A Delsarte–Yudin test of a cyclic code of length 8 and dimension 5 over GF(3) as a ground state of −r on S¹⁵

N = 243 classical particles lie on the unit sphere in ℝ¹⁶, and r is the chord between two. The energy E sums −r over all 29403 pairs, and E₀ is its minimum. The candidate is the sequences of length 8 over GF(3) that obey the linear recurrence with characteristic polynomial z⁵ + z⁴ + z + 1, with each symbol replaced by a vertex of an equilateral triangle centred at 0 and the whole vector normalized.

Bounds are rounded outwards (lower ones down, upper ones up). Unlike other decimals, differences from a bound (also as percentages) use its printed value.

Words that differ in w places have the inner product 1 − (3/16)w. The code is linear, and listing it gives each word's partners as 8 at w = 2, 56 at w = 4, 64 at w = 5, 80 at w = 6, 16 at w = 7, 18 at w = 8.

With t = x·y = 1 − r²/2, a pair has f(t) = −(2 − 2t)^(1/2). The zonal polynomials of S¹⁵ are P₁ = t, P₂ = (16t² − 1)/15, P₃ = (6t³ − t)/5, P₄ = (120t⁴ − 36t² + 1)/85, P₅ = (88t⁵ − 40t³ + 3t)/51, … Decimals are calculated from unrounded values, and then rounded.
t | partners n | f | P₂ | P₃ | P₄ | P₅
−1/2 | 18 | −1.732051 | 1/5 | −1/20 | −1/170 | 1/68
−5/16 | 16 | −1.620185 | 3/80 | 53/2048 | −11233/696320 | 915/2228224
−1/8 | 80 | −1.5 | −1/20 | 29/1280 | 239/43520 | −409/69632
1/16 | 64 | −1.369306 | −1/16 | −25/2048 | 83/8192 | 457/131072
1/4 | 56 | −1.224745 | 0 | −1/32 | −5/544 | 9/2176
5/8 | 8 | −0.8660254 | 7/20 | 43/256 | 2687/43520 | 685/69632
So E/N = ½ Σ n f = −170.1247. The candidate's structure factors S_k = 1 + Σ n P_k are S₁ = 0, S₂ = 0, S₃ = 729/640, S₄ = 14823/8704, S₅ = 10935/8192, so it's a 2-design. Any configuration's S_k are sums of squares, and for h = Σ c_k P_k,
2E/N = 243c₀ − h(1) + Σ n (f − h) + Σ_(k≥1) c_k S_k.
A bound needs h ≤ f and c₁, c₂, … ≥ 0.

In an ideal 4-design, the 242 partners would have Σt = −1, Σt² = 227/16, Σt³ = −1, Σt⁴ = 49/32. Radau quadrature puts them at −1 and the roots of 3798t² + 58t − 211, that is at −1, −0.2435, 0.2282, with weights 0.78, 117.16, 124.05. Let h touch f nearby. The divided differences of f at −1, −1/4, −1/4, 1/4, 1/4 are
order 0: −2, −1.581139, −1.581139, −1.224745, −1.224745
order 1: 0.5584816, 0.6324555, 0.7127879, 0.8164966
order 2: 0.09863196, 0.1606648, 0.2074173
order 3: 0.04962625, 0.09350511
order 4: 0.03510309
Newton's products expand as
t + 1 = 1 + P₁
(t + 1)(t + 1/4) = 5/16 + (5/4) P₁ + (15/16) P₂
(t + 1)(t + 1/4)² = 5/32 + (35/48) P₁ + (45/32) P₂ + (5/6) P₃
(t + 1)(t + 1/4)²(t − 1/4) = 5/768 + (25/192) P₁ + (117/256) P₂ + (25/24) P₃ + (17/24) P₄
So h = −1.402713 + 0.722528 P₁ + 0.1782976 P₂ + 0.07792093 P₃ + 0.02486469 P₄. The slack f − h = (t + 1)(t + 1/4)²(t − 1/4)² f⁽⁵⁾(ξ)/120 is nonnegative, like every derivative of f. Hence E₀/N ≥ (243c₀ − h(1))/2 ≈ (243 × (−1.402713) − (−0.399102))/2, and
−170.231 ≤ E₀/N ≤ −170.124.

These bounds differ by 0.107, which is 25% of the 0.423 saved over random positions. Of the slack, 2.6% comes from t = −1/2, 0.1% from t = −5/16, 1.6% from t = −1/8, 2.8% from t = 1/16, 30.7% from t = 5/8, 42.1% from S₃ and 20.1% from S₄. The candidate is not a ground state: numerical descent reaches a verified E/N ≤ −170.223, which is below the candidate's E/N by 0.0983, or 92% of the gap. So −170.231 ≤ E₀/N ≤ −170.223.

Lower degrees give −171.5 (degree 1, contacts at −0.004), −170.60 (degree 2, contacts at −1, 0.055) and −170.25 (degree 3, contacts at −0.277, 0.211).